A donor in a prolate valley and a magnetic field

The masses along x, y and z are 1, 1 and 2. In effective atomic units H = ½(p_x + A_x)² + ½(p_y + A_y)² + 0.25p_z² − 1/r, with A = 0.025(−y, x, 0) for a field B = 0.05. Enclose E, the second level with L_z = m = 0 and odd parity under z → −z, in the 3D continuum.

Bounds are rounded outwards (lower ones down, upper ones up), and each ε up to which W ≥ 0 is proved is rounded down. Gaps and percentages come from the printed numbers.

Without the attraction the spectrum starts at E₀ = 0.025, the lowest Landau level.

Lowering every inverse mass to 0.5 and dropping the harmonic term leaves a Coulomb level with n = 3, so E ≥ −1/(2·0.5·3²) ≥ −0.1112.

To prove E ≥ ε, show that H − ε has at most one negative eigenvalue. For a share t of the kinetic energy, write H − ε = [t(p² + λ²)/2 − 1/r] + W. The bracket is diagonal in the Sturmians, which are Coulomb functions with the common exponent λ and ⟨1/r⟩ = 1. Its entries are tλn − 1, with n = radial nodes + ℓ + 1, so only the first few are negative. W is a sum of squares ‖Xψ‖². Projecting each Xψ on a few Sturmians can only lower it, and leaves a finite matrix (Bazley–Fox).

Take t = 0.5, λ = 0.62 and ε = −0.0837, so that W = 0.25|p_x − ip_y − 0.025i(x − iy)|² + 0.00015625(x² + y²) + 0.0001 in this sector, where |X|² means X†X. Drop the last term, which is positive. Let c₁ to c₈ be ψ's coefficients on (nℓ) = 2p, 3p, 4p, 4f, 5p, 5f, 6p, 6f. The bracket is nonnegative on all others, and on these it gives
  −0.38c₁² − 0.07c₂² + 0.24c₃² + 0.24c₄² + 0.55c₅² + 0.55c₆² + 0.86c₇² + 0.86c₈².
Projected on n ≤ 4, the term in |p_x − ip_y − 0.025i(x − iy)|² adds
  0.08171(c₁ + 0.7165c₂ − 0.3334c₃ + 1.299c₄ − 0.3635c₅ + 0.5694c₆ + 0.04171c₇ − 0.06688c₈)²
  + 0.04616(c₂ + 0.8202c₃ − 0.5273c₄ − 1.184c₅ + 1.920c₆ + 0.1182c₇ − 0.1895c₈)².
The term in x² + y² adds
  0.003934(c₁ − (3/2)c₂ + (3√10/10)c₃ − (2√10/5)c₄ − (√5/10)c₅ + (√5/5)c₆)²
  + 0.006884(c₂ − (3√10/5)c₃ + (8√10/35)c₄ + (3√5/5)c₅ − (22√5/35)c₆ − (2√35/35)c₇ + (6√10/35)c₈)².
The sum has the diagonal −0.294, 0.0338, 0.308, 0.401, 0.638, 0.761, 0.862, 0.864. Eliminating c₈ down to c₁ gives the pivots 0.864, 0.862, 0.760, 0.614, 0.401, 0.286, 0.0045, −0.497. With only one negative pivot, E ≥ −0.0837.

Now every square is projected on n ≤ N + 1 and ℓ ≤ max ℓ + 1. The upper bound is Rayleigh–Ritz's on n ≤ N, with its own λ, and both are checked in interval arithmetic.
N | max ℓ | functions | λ | t | lower | upper | gap/binding | seconds, given λ
3 | 2 | 2 | 0.65 | 0.45 | −0.0839 | −0.0690 | 0.15 | 0.03
4 | 3 | 4 | 0.6 | 0.49 | −0.0785 | −0.0734 | 0.051 | 0.04
6 | 5 | 9 | 1 | 0.19 | −0.07558 | −0.07503 | 0.0055 | 0.03
8 | 7 | 16 | 1 | 0.19 | −0.075196 | −0.075118 | 7.8e-4 | 0.04
11 | 10 | 30 | 1.2 | 0.13 | −0.0751388 | −0.07513104 | 7.7e-5 | 0.03
15 | 14 | 56 | 1.5 | 0.087 | −0.07513265 | −0.075131805 | 8.4e-6 | 0.03
21 | 18 | 108 | 1.5 | 0.087 | −0.07513199 | −0.075131860 | 1.3e-6 | 0.05
29 | 22 | 198 | 2 | 0.049 | −0.0751318712 | −0.0751318634 | 7.8e-8 | 0.07
λ and t are only roughly tuned in each row, so a row can do worse than an earlier bound. The binding energy obeys 0.1001318634 ≤ E₀ − E ≤ 0.1001318712, and relative gaps use its lower end. The earlier lower bounds fall short of the best upper one by 36% (heaviest mass) and 8.6% (the worked projection).

At N = 11 and ε = −0.0751388, W = 0.435|p_x − ip_y − 0.025i(x − iy)|² + 0.000040625(x² + y²) + 0.185p_z² + 0.0032888. Without the term in |p_x − ip_y − 0.025i(x − iy)|², the bound is −0.168; without x² + y², the bound is −0.07611; without p_z², the bound is −0.18.

Keeping only the lowest angular momenta, at N = 11 and the same λ, with t searched afresh:
max ℓ | its weight in ψ at N = 29 (uncertified) | lower | upper
1 | 0.9587 | −0.087 | −0.0694
3 | 0.0397 | −0.07548 | −0.07477
5 | 0.0015 | −0.075147 | −0.075118
7 | 3.9e-5 | −0.0751390 | −0.0751307

At N = 11 and λ = 1.2, a small t leaves more Sturmians with tλn < 1, and a large t makes W ≥ 0 fail sooner:
t | 1/(tλ) | W ≥ 0 is proved up to ε = | lower
0.01 | 83.3 | 0.0175 | none found
0.03 | 27.8 | 0.0026 | none found
0.07 | 11.9 | −0.0272 | −0.075143
0.13 | 6.41 | −0.0719 | −0.0751388
0.26 | 3.21 | −0.1687 | −0.1688

The best Ritz function's moments (uncertified) are ⟨1/r⟩ ≈ 0.179, ⟨x² + y²⟩ ≈ 23.4, ⟨z²⟩ ≈ 42.8, ⟨p_x² + p_y²⟩ ≈ 0.0830 and ⟨p_z²⟩ ≈ 0.222.

Other levels, bounded the same way:
sector | level | lower | upper | level − E ≥ | ≤
m = 0, even in z | 1 | −0.62026 | −0.62023 | −0.54513 | −0.54509
m = −1, even in z | 1 | −0.16073 | −0.16071 | −0.08560 | −0.08557
m = −1, odd in z | 1 | −0.08546 | −0.08545 | −0.01033 | −0.01031
m = 0, odd in z | 1 | −0.18339 | −0.18338 | −0.10826 | −0.10824

Varying B:
B | E₀ | binding at least | at most
0.015 | 0.0075 | 0.09036 | 0.09037
0.035 | 0.0175 | 0.09664 | 0.09666
0.05 | 0.025 | 0.10013 | 0.10014
0.07 | 0.035 | 0.10381 | 0.10383